Ten s and d bosons between the U(5), O(6) and SU(3) limits: the lowest L = 2 level

In the interacting boson model of a nucleus, ten bosons occupy one s and five d states. With n_d the number of d bosons, d̃_m = (−1)^m d_(−m) and T_k = [d† × d̃] coupled to rank k,
H = 50 n_d − Q·Q + 5 T₄·T₄, Q = d†s + s†d̃ − 0.4 (√7/2) T₂,
in units of the quadrupole strength. Bound E, the lowest energy with angular momentum L = 2.

After allowing for any numerical error, bounds are rounded outwards (lower ones down, upper ones up), and gaps come from the printed numbers. In the pair matrices, diagonal elements are rounded down, and the others away from zero.

Q = 0.6 Q′ + 0.4 Q″ mixes generators of O(6) and SU(3), so Q·Q = 0.6 Q′·Q′ + 0.4 Q″·Q″ − 0.42 T₂·T₂. In the labels σ of O(6) and τ of O(5), Q′·Q′ = σ(σ + 4) − τ(τ + 3), while Q″·Q″ = C/2 − 3L(L + 1)/8 with the SU(3) Casimir C = λ² + μ² + λμ + 3λ + 3μ, and T₂·T₂ = [4n_d(n_d + 5) − 4τ(τ + 3) + L(L + 1)]/14. Also T₄·T₄ = 18n_d(n_d + 5)/35 − [3τ(τ + 3) + L(L + 1)]/14. So at L = 2, H = f − 0.6 σ(σ + 4) − 0.2 C, with f = (2221/35) n_d + (471/175) n_d² − (207/350) τ(τ + 3) − 186/175, and E is at least the sum of the parts' minima. This L allows τ = 1, 2, 4, 5, 7, … with n_d = τ, τ + 2, …, and f is least at n_d = 1, τ = 1. With σ ≤ 10 and C ≤ 20·23 (at λ = 20, μ = 0), E ≥ 62.72 − 84 − 92 ≥ −113.28. The first two parts both conserve τ, and together are tridiagonal in n_d, since σ(σ + 4) = 10·14 − P†P with P = d̃·d̃ − s². At τ = 1 the diagonal is (21.92, 28134/175, 11576/35, 93074/175, 133716/175) and the off-diagonal −0.6·(√1008, √1512, √1320, √624), with no eigenvalue below 19.32. Next, τ = 2 has none below 77.96, τ = 4 none below 211.76 and τ = 5 none below 286.78, nor do the remaining τ. So E ≥ 19.32 − 92 ≥ −72.68.

H is also a sum over 45 pairs, once one-body terms are shared among 9 partners. On the pair states (s², d²) of spin 0, (sd, d²) of spin 2 and d² of spin 4, the pair Hamiltonian, rounded so that its lowest eigenvalues can only fall, is [−1.1112, −4.4722; −4.4722, 30.2666], [3.8577, 1.4967; 1.4967, 18.0895] and 12.8095, with lowest eigenvalues ≥ −1.7362, 3.702 and 12.8095. So E ≥ 45·(−1.7362) ≥ −78.13. Fixing ⟨L·L⟩ = 6 gives −59.47. That optimum is no state, since its unrounded moments give ⟨T₃·T₃⟩ ≈ −0.39.

Squares of one-body operators can't be negative, so they can be subtracted from H first, as can any multiple of L·L − 6, which vanishes in this sector. The best choice, rounded, is O₁†·O₁ + 1.42 (L·L − 6), with O₁ = −0.3 d†s + 1.9 s†d̃ + 0.1 (√7/2) T₂. The pair matrices become [−1.0218, −1.9231; −1.9231, 44.7615], [−1.0527, 1.1974; 1.1974, 24.1069] and −1.0706, with lowest eigenvalues ≥ −1.1025, −1.1096 and −1.0706. So E ≥ 45·(−1.1096) ≥ −49.94. Unrounded, the bound is −49.60. Reoptimized, it falls to −57.54 without the squares of rank 2, while any other one kind can be left out to these digits.

The lowest L = 2 states of the three symmetry limits, and diagonalization (189 states), give upper bounds. The relaxations' moments are uncertified.
source | bound on E | ⟨n_d⟩ | ⟨n_d²⟩ | ⟨Q·Q⟩ | ⟨T₄·T₄⟩
U(5) vibrator | ≤ −5.27 | 1.00 | 1.00 | 64.28 | 1.80
O(6) γ-soft rotor | ≤ 176.87 | 4.27 | 20.96 | 139.19 | 20.48
SU(3) rotor | ≤ 341.46 | 6.37 | 42.96 | 151.94 | 35.00
diagonalization | ≤ −13.58 | 1.13 | 1.52 | 82.03 | 2.39
with squares (20 ms) | ≥ −49.60 | 0.27 | 1.74 | 67.22 | 0.78
pairs and L·L (20 ms) | ≥ −59.47 | 0.32 | 3.22 | 85.35 | 1.96
So −49.60 ≤ E ≤ −13.58, with the lower bound from the unrounded squares, which aren't printed. Relative to the quadrupole energy 82.03, the gaps are 122% for the separate Casimirs, 72% for the tridiagonal bound, 56% for pairs with ⟨L·L⟩ fixed and 44% with squares. Those last two fix only the mean of L·L, and mixing 1/70 of the true L = 20 level into the L = 0 one meets that at the energy (1/70)·576.43 + (69/70)·(−58.02) ≈ −48.96, which no positivity condition could exclude.

Two lower bounds and the upper bound, for even L up to 8:
L | tridiagonal | with squares | E ≤
0 | −124.62 | −58.12 | −58.02
2 | −72.68 | −49.60 | −13.58
4 | −16.52 | −29.65 | 35.37
6 | 43.76 | 1.72 | 88.68
8 | 108.07 | 44.97 | 146.23
E(2) − E(0) lies between 8.42 and 44.54, and the ratio [E(4) − E(0)]/[E(2) − E(0)] between 0.93 and 11.10.